Ground-state bootstrap of a Kerr oscillator with two-photon driving

A bosonic mode a has, with no cut-off on the number of quanta,
  H = a†²a² − 2a†a + 0.25(a†² + a²) − 0.5(a†²a + a†a²).
Bound its lowest eigenvalue E₀ on both sides.

Bounds, including derived ones, are rounded outwards (lower ones down, upper ones up). Widths and growth factors come from the printed numbers.

Means are taken in a ground state, averaged over complex conjugation, so they are real. The equation of motion is
  [a, H] = 2a†a² − a†a − 0.5a² + 0.5a† − 2a
For y(m, n) = ⟨a†ᵐaⁿ⟩, stationarity is the recursion
  2(m − n) y(m + 1, n + 1) − 0.5(m − 2n) y(m + 1, n) − 0.5(2m − n) y(m, n + 1) − 0.5n y(m + 1, n − 1) + (m − n)(m + n − 3) y(m, n) + 0.5m y(m − 1, n + 1) + 0.5n(n − 1) y(m, n − 1) − 0.5m(m − 1) y(m − 1, n) − 0.25n(n − 1) y(m, n − 2) + 0.25m(m − 1) y(m − 2, n) = 0
Some of its first cases, as ⟨[O, H]⟩ = 0, are
  O = a: 2⟨a†a²⟩ − 0.5⟨a²⟩ − ⟨a†a⟩ − 1.5⟨a⟩ = 0
  O = a²: 4⟨a†a³⟩ − ⟨a³⟩ − 2⟨a†a²⟩ − 2⟨a²⟩ + ⟨a†a⟩ − ⟨a⟩ + 0.5 = 0
  O = a†a²: 2⟨a†²a³⟩ − 1.5⟨a†²a²⟩ − 0.5⟨a³⟩ + ⟨a†a²⟩ − ⟨a†a⟩ + 0.5⟨a⟩ = 0
  O = a³: 6⟨a†a⁴⟩ − 1.5⟨a⁴⟩ − 3⟨a†a³⟩ + 1.5⟨a†a²⟩ − 3⟨a²⟩ + 1.5⟨a⟩ = 0
No operator lowers the ground energy, so ⟨O†[H, O]⟩ ≥ 0:
  O = a: −2⟨a†²a²⟩ + 1.5⟨a†a²⟩ − 0.5⟨a²⟩ + 2⟨a†a⟩ ≥ 0
  O = a†: 2⟨a†²a²⟩ − 1.5⟨a†a²⟩ + 0.5⟨a²⟩ + 2⟨a†a⟩ − 2⟨a⟩ − 2 ≥ 0
  O = a†a: 0.5⟨a†a²⟩ − ⟨a²⟩ ≥ 0
  O = a²: −4⟨a†³a³⟩ + 3⟨a†²a³⟩ − ⟨a†a³⟩ + 2⟨a†²a²⟩ + ⟨a†a²⟩ − 0.5⟨a²⟩ ≥ 0
  O = a†²: 4⟨a†³a³⟩ − 3⟨a†²a³⟩ + ⟨a†a³⟩ + 22⟨a†²a²⟩ − 15⟨a†a²⟩ + 2.5⟨a²⟩ + 16⟨a†a⟩ − 12⟨a⟩ − 4 ≥ 0

For a short certificate, H equals −3.5 + v†Gv, where the positive pivots of G's Gaussian elimination show that it is a sum of squares:
  v = (a², a†a, a, a†, 1), G = [0.155, 0, −0.205, 0, 0.232; 0, 0.845, −0.055, −0.24, −1.6; −0.205, −0.055, 0.2838, 0.018, −0.209; 0, −0.24, 0.018, 0.0712, 0.449; 0.232, −1.6, −0.209, 0.449, 3.4288], pivots ≈ 0.16, 0.85, 0.0091, 0.0024, 0.042
So E₀ ≥ −3.5.

By themselves, squares O†O with O above degree 2 add nothing, since their leading terms can't cancel. They count in the rows that impose both ⟨O†O⟩ ≥ 0 and ⟨O†[H, O]⟩ ≥ 0. The table has the least and greatest ⟨H⟩ that the constraints allow, for all O up to a degree, from exactly checked semidefinite duals. The width between them is relative to 1.11, the best upper bound's gain over the best coherent state, whose energy is about −2.083.

constraints | free moments | lower | upper | width | seconds
squares only | 8 | −3.254 | none | — | 0.02
both, degree 2 | 7 | −3.244 | −1.452 | 1.6 | 0.04
both, degree 3 | 10 | −3.1976 | −3.162 | 0.032 | 0.06
both, degree 4 | 13 | −3.19119583 | −3.19119570 | 1.2×10⁻⁷ | 0.08

A trial state with 70 oscillator states gives E₀ ≤ −3.19119582. With constraints left out at degree 3, each bound's distance from the opposite end of the best interval, [−3.19119583, −3.19119582], grows by the factor in brackets:

restriction | lower | upper
O above degree 2 only annihilates | −3.226 (×5.4) | −2.043 (×39)
O above degree 2 has at most one creation operator | −3.226 (×5.4) | −2.315 (×30)
⟨O†[H, O]⟩ ≥ 0 only to degree 2, stationarity kept | −3.223 (×5.0) | −2.357 (×29)
⟨O†O⟩ only to degree 2 | −3.219 (×4.3) | −3.090 (×3.5)

With ⟨H⟩ at most the trial state's energy, the constraints bound other means, beside uncertified values.

mean of | certified at degree 3 | an optimum with squares only
a†a | [2.174, 2.215] | 2.15
a†²a² | [2.93, 3.04] | 2.78
a† + a | [2.115, 2.148] | 1.98
a†² + a² | [0.837, 0.909] | 0.66

The best coherent state, rounded to a = 0.8 − i, gives E₀ ≤ −2.082. On the Fock states |0⟩, |1⟩, |2⟩, |3⟩, |4⟩,
  H = [0, 0, 0.25√2, 0, 0; 0, −2, −0.5√2, 0.25√6, 0; 0.25√2, −0.5√2, −2, −√3, 0.5√3; 0, 0.25√6, −√3, 0, −3; 0, 0, 0.5√3, −3, 4],
and the vector (−0.11, 0.28, 1, 0.62, 0.14) gives E₀ ≤ −3.1887. The ratio ⟨a†²a²⟩/⟨a†a⟩² is in [0.597, 0.644], so the number distribution is narrower than Poisson's.